Consistent marginals for the spin-3/2 Heisenberg chain with rhombic anisotropy

Each site n ∈ ℤ has a spin Sₙ of length 3/2 (ħ = 1), and

H = Σₙ [−Sₙ·Sₙ₊₁ − 0.5 [(Sˣₙ)² − (Sʸₙ)²]].

Bound the ground-state energy per site, e, by requiring a cluster's density matrix to look translation invariant.

Gaps and percentages come from the printed, rounded numbers, unless stated otherwise.

On S₁S₂S₃, sharing each term equally among its copies gives

K = −(1/2) (S₁·S₂ + S₂·S₃) − (1/6) [(Sˣ₁)² − (Sʸ₁)² + (Sˣ₂)² − (Sʸ₂)² + (Sˣ₃)² − (Sʸ₃)²],

whose translates add up to H. The sectors of K begin at −3.040102 for even parity of the number of steps down from all spins up and −3.040102 for odd. So e ≥ −3.04011 (bounds are verified and rounded outwards). Averaged over translations, the true state has the same reduced density matrix (marginal) on S₁S₂ and S₂S₃, and minimizing ⟨K⟩ under that condition raises the bound to −3.03727. To see what matters, each row below requires one more operator to have the same mean on all its copies in the cluster. Each was picked for its gain and simplicity, from up to 13 tried at that step.

operator | copies' means in the previous optimal density matrix | e ≥ | part of the full gain so far | lost if only this row is dropped (from unrounded values)
(Sˣₙ)² − (Sʸₙ)² | 1.626, 1.587, 1.626 | −3.03813 | 70% | 60%
(Sᶻₙ)² | 0.914, 0.926, 0.914 | −3.03737 | 96% | 29%
Sᶻₙ(Sᶻₙ₊₁)³ | 0.241, 0.234 | −3.03735 | 97% | 2%
(Sᶻₙ)³Sᶻₙ₊₁ | 0.231, 0.242 | −3.03729 | 99% | 2%

The multipliers of these conditions add terms that cancel between translates. Rounded, they give the certificate

K′ = −0.5 S₁·S₂ − 0.5 S₂·S₃ − 0.05 [(Sˣ₁)² − (Sʸ₁)²] − 0.4 [(Sˣ₂)² − (Sʸ₂)²] − 0.05 [(Sˣ₃)² − (Sʸ₃)²] − 0.05 (Sᶻ₁)² + 0.1 (Sᶻ₂)² − 0.05 (Sᶻ₃)².

The multiplier of Sᶻₙ(Sᶻₙ₊₁)³ rounds to zero. The multiplier of (Sᶻₙ)³Sᶻₙ₊₁ rounds to zero. The sectors of K′ begin at −3.03741 for even parity and −3.03741 for odd. So e ≥ −3.03741. The last row's −3.03729 uses the multipliers before rounding, and the full −3.03727 uses all the conditions, in separate certificates.

Matrix-product states of bond dimension χ give e ≤ −3.0326 (χ = 2) and −3.0327 (χ = 4 to 32). The best product state found has −3.02496, so the correlation energy is about 0.00774. The table's three lower bounds impose no condition, equal means for the terms of H, and equal marginals. The gap from the third to −3.0327 is given relative to the correlation energy.

cluster | states | no condition | terms of H | marginals | gap | time
S₁S₂ | 16 | −3.057 | −3.057 | −3.057 | 314% | 0.02 s
S₁S₂S₃ | 64 | −3.04011 | −3.03813 | −3.03727 | 59% | 0.05 s
S₁…S₄ | 256 | −3.0382 | −3.0355 | −3.0345 | 23% | 0.8 s

Hence −3.0345 ≤ e ≤ −3.0327. The lower bound comes from the marginals on S₁…S₄, by a separate certificate that is not printed. On S₁…S₄, operators outside H close 36% of the gap left at −3.0355.

uncertified mean | optimum on 3 spins | on 4 | trial state
Sₙ·Sₙ₊₁ | 2.235 | 2.233 | 2.231
(Sˣₙ)² − (Sʸₙ)² | 1.605 | 1.603 | 1.603
(Sᶻₙ)² | 0.917 | 0.902 | 0.891
Sᶻₙ(Sᶻₙ₊₁)³ | 0.234 | 0.178 | 0.136
(Sᶻₙ)³Sᶻₙ₊₁ | 0.234 | 0.178 | 0.136

The optimum has entropy 1.00 bits on S₁S₂S₃ but 1.07 on S₁S₂, a drop that no translation-invariant state can have. On S₁…S₄ the drop is 1.0 bits.

With coefficient g on O = (Sˣₙ)² − (Sʸₙ)², equal marginals within S₁S₂S₃ and freshly optimized trial states with χ ≤ 16 give:

g | e ≥ | e ≤ | product state | gap | ⟨O⟩ at the optimum | in the trial state
−0.25 | −2.6394 | −2.6358 | −2.6319 | 92% | 1.576 | 1.570
−0.5 | −3.03727 | −3.0327 | −3.02496 | 59% | 1.605 | 1.603
−0.75 | −3.4415 | −3.4366 | −3.4260 | 46% | 1.627 | 1.627
−1 | −3.8505 | −3.8457 | −3.8329 | 38% | 1.644 | 1.645
−1.5 | −4.6790 | −4.6746 | −4.6592 | 29% | 1.668 | 1.669